Beyond T2 with three-electron density matrices: silylallene (H₃SiCHCCH₂) with Si–C3 at 2.3 Å, (6e, 6o)

The model geometry is Cs, with these bond lengths in Å: C1–C2 1.29; C2–C3 1.30; Si–C3 1.89; C1–H1, C1–H2 1.08; C3–H3 1.07; Si–H4, Si–H5 1.47; Si–H6 1.46. Angles: C1–C2–C3 180°, C2–C3–Si 123°, H3–C3–Si 117°, H6–Si–C3 110°, H4–Si–C3 108°, H1–C1–C2 122°. Dihedrals: H4–Si–C3–C2 121°, H1–C1–C3–Si −89°, C2–C3–Si–H6 0°, H3–C3–Si–H6 180°. From there Si–C3 is set to 2.3 Å, the pieces moving rigidly. H is the Coulomb Hamiltonian of 6 electrons in the 6 natural orbitals of a ¹A′ CASSCF/6-31G solution, with 16 inner orbitals (13 a′, 3 a″) kept full. This finite model is defined by its integrals in double precision, and its lower bounds say nothing about the continuum.

Orbitals (Cs labels; main atomic weights):
1 (a′): σ(Si–C3); C3 2p 41%, Si 3p 28%, C3 2s 13%
2 (a″): π(C2–C3); C3 2p 53%, C2 2p 45%
3 (a′): π(C1–C2); C1 2p 53%, C2 2p 36%
4 (a′): π*(C1–C2); C1 2p 43%, C2 2p 41%
5 (a″): π*(C2–C3); C2 2p 50%, C3 2p 46%
6 (a′): σ*(Si–C3); Si 3p 33%, C3 2p 29%, C3 2s 12%

The determinant Φ with occupations |222000⟩ lies at −405.8197 hartree. E is H's lowest singlet eigenvalue, in millihartree (mEh) from there, and −E will be called the correlation energy. How much of the gap that the two-electron conditions leave do the four three-electron conditions close, and which of them matter?

Energy bounds are rounded outwards (lower ones down, upper ones up). The gaps and percentages that follow come from the printed numbers, except the last sentence's shares, which are rounded to add up to 100%.

⟨H⟩ is linear in the one- and two-electron density matrices (the moments), so its minimum under conditions that every state obeys is a lower bound, here certified in interval arithmetic. The minimizing moments are called the optimum. With annihilators a, occupations n = a†a and their total N, ⟨B†B⟩ ≥ 0 for any linear combination B of monomials aa (D), a†a† (Q) or a†a (G). For aaa (T1) or a†aa (T2), the three-electron terms cancel in ⟨B†B + BB†⟩ ≥ 0. The moments are spin-invariant, and obey the sum rules ⟨X(N − 6)⟩ = ⟨XS_z⟩ = 0 for X = 1 or a†a.

Full CI (95 ¹A′ functions) gives a state Ψ with the leading weights |222000⟩ 0.898, |202020⟩ 0.031, |220200⟩ 0.031, |022002⟩ 0.011, |112011⟩ 0.0074, |121101⟩ 0.0052. Ψ proves E ≤ −84.6314 and is numerically exact, so a lower bound's gap to that is its own slack. With two-electron moments alone:
conditions | E ≥ | gap | gap over −E | seconds
DQG | −93.54 | 8.9086 | 11% | 0.07
DQG+T1 | −86.535 | 1.9036 | 2.2% | 0.1
DQG+T1+T2 | −84.966 | 0.3346 | 0.40% | 0.5

T1 and T2 each ask only that a sum of two squares be positive. With three-electron moments as further unknowns, each square can be held positive alone: ⟨B†B⟩ ≥ 0 for B of type aaa (D3) and a†a†a† (Q3), which add up to T1, and a†aa (E3) and a†a†a (F3), which add up to T2. The sum rules, now also with X = a†a†aa, tie the 20 electron triples to the 15 pairs. The unknowns grow from 204 to 1,579, and the new conditions are matrices of these sizes, by spatial symmetry.
operators | a′ | a″
D3, Q3, spin 1/2 | 36 | 34
D3, Q3, spin 3/2 | 8 | 12
E3, F3, spin 1/2 | 112 | 104
E3, F3, spin 3/2 | 44 | 46

Each line below adds some of them to DQG+T1+T2. An eigenvalue is the least value of a condition's mean square over B with coefficients of norm 1, and the last column has those below −10⁻⁵ of the conditions left out, at the optimum found. That optimum is uncertified. Its three-electron moments do not enter ⟨H⟩ and need not be unique, so one violated inequality can sometimes be mended at no cost, even where the whole condition cannot.
added | E ≥ | gap over −E | share of the DQG+T1+T2 gap closed | seconds | eigenvalues
D3 and Q3 | −84.963 | 0.39% | 0.9% | 3.2 | E3 −0.0020, F3 −0.0023
E3 | −84.6815 | 0.059% | 85% | 4.4 | D3 −0.00003, Q3 −0.00043, F3 −0.00052
F3 | −84.6809 | 0.058% | 85% | 4.6 | D3 −0.00059, Q3 −0.00003, E3 −0.00075
E3 and F3 | −84.6430 | 0.014% | 97% | 5.4 | D3 −0.00001
all four | −84.6424 | 0.013% | 97% | 6.4 | –

With D3 and Q3, the optimum violates F3, for example on orbitals 1 [σ(Si–C3)], 3 [π(C1–C2)] and 6 [σ*(Si–C3)]. Take B₁ = a†₃↑a†₆↑a₁↓ and B₂ = a†₁↑a†₃↑a₆↓.
rounded mean of | Ψ | optimum
B₁†B₁ = n₁↓(1−n₃↑)(1−n₆↑) = n₁↓ − n₁↓n₃↑ − n₁↓n₆↑ + n₁↓n₃↑n₆↑ | 0.03347 | 0.03383
B₂†B₂ = (1−n₁↑)(1−n₃↑)n₆↓ | 0.00088 | 0.00066
B₁†B₂ = (1−n₃↑)a†₁↑a†₁↓a₆↓a₆↑ | −0.00511 | −0.00545
In the last column the cross term's size exceeds the Cauchy–Schwarz limit √(0.03383×0.00066) = 0.00473. For B = B₁ + 5B₂, ⟨B†B⟩ = 0.03383 + 25×0.00066 − 10×0.00545 = −0.00417, against 0.00437 in Ψ. T2 lets this pass, because the optimum's ⟨BB†⟩ is about 22, which makes up for it. Imposing this 2×2 block alone gains next to nothing.

The optima can be compared with Ψ. In this selection, n with no arrow counts both spins, and S is an orbital's spin.
rounded mean of | Ψ | all four | DQG+T1+T2 | DQG
n₁ | 1.949 | 1.949 | 1.948 | 1.942
n₂ | 1.922 | 1.922 | 1.921 | 1.913
n₃ | 1.918 | 1.918 | 1.917 | 1.913
n₄ | 0.083 | 0.083 | 0.084 | 0.088
n₅ | 0.078 | 0.078 | 0.079 | 0.087
n₆ | 0.050 | 0.050 | 0.051 | 0.058
a†₅↑a†₅↓a₂↓a₂↑ | −0.179 | −0.179 | −0.180 | −0.181
a†₄↑a†₄↓a₃↓a₃↑ | −0.177 | −0.177 | −0.177 | −0.185
a†₆↑a†₆↓a₁↓a₁↑ | −0.110 | −0.110 | −0.110 | −0.113
S₁·S₃ | −0.006 | −0.006 | −0.006 | −0.002
S₄·S₆ | −0.006 | −0.006 | −0.006 | −0.003

So −84.6424 ≤ E ≤ −84.6314. The three-electron conditions divide the gap by about 0.3346/0.0110 = 30, for 13 times the run time. What is left is the sum of the certificate's squares in Ψ. In the one found, before rounding, F3 holds 48%, E3 holds 47%, Q3 holds 3% and the others 2%.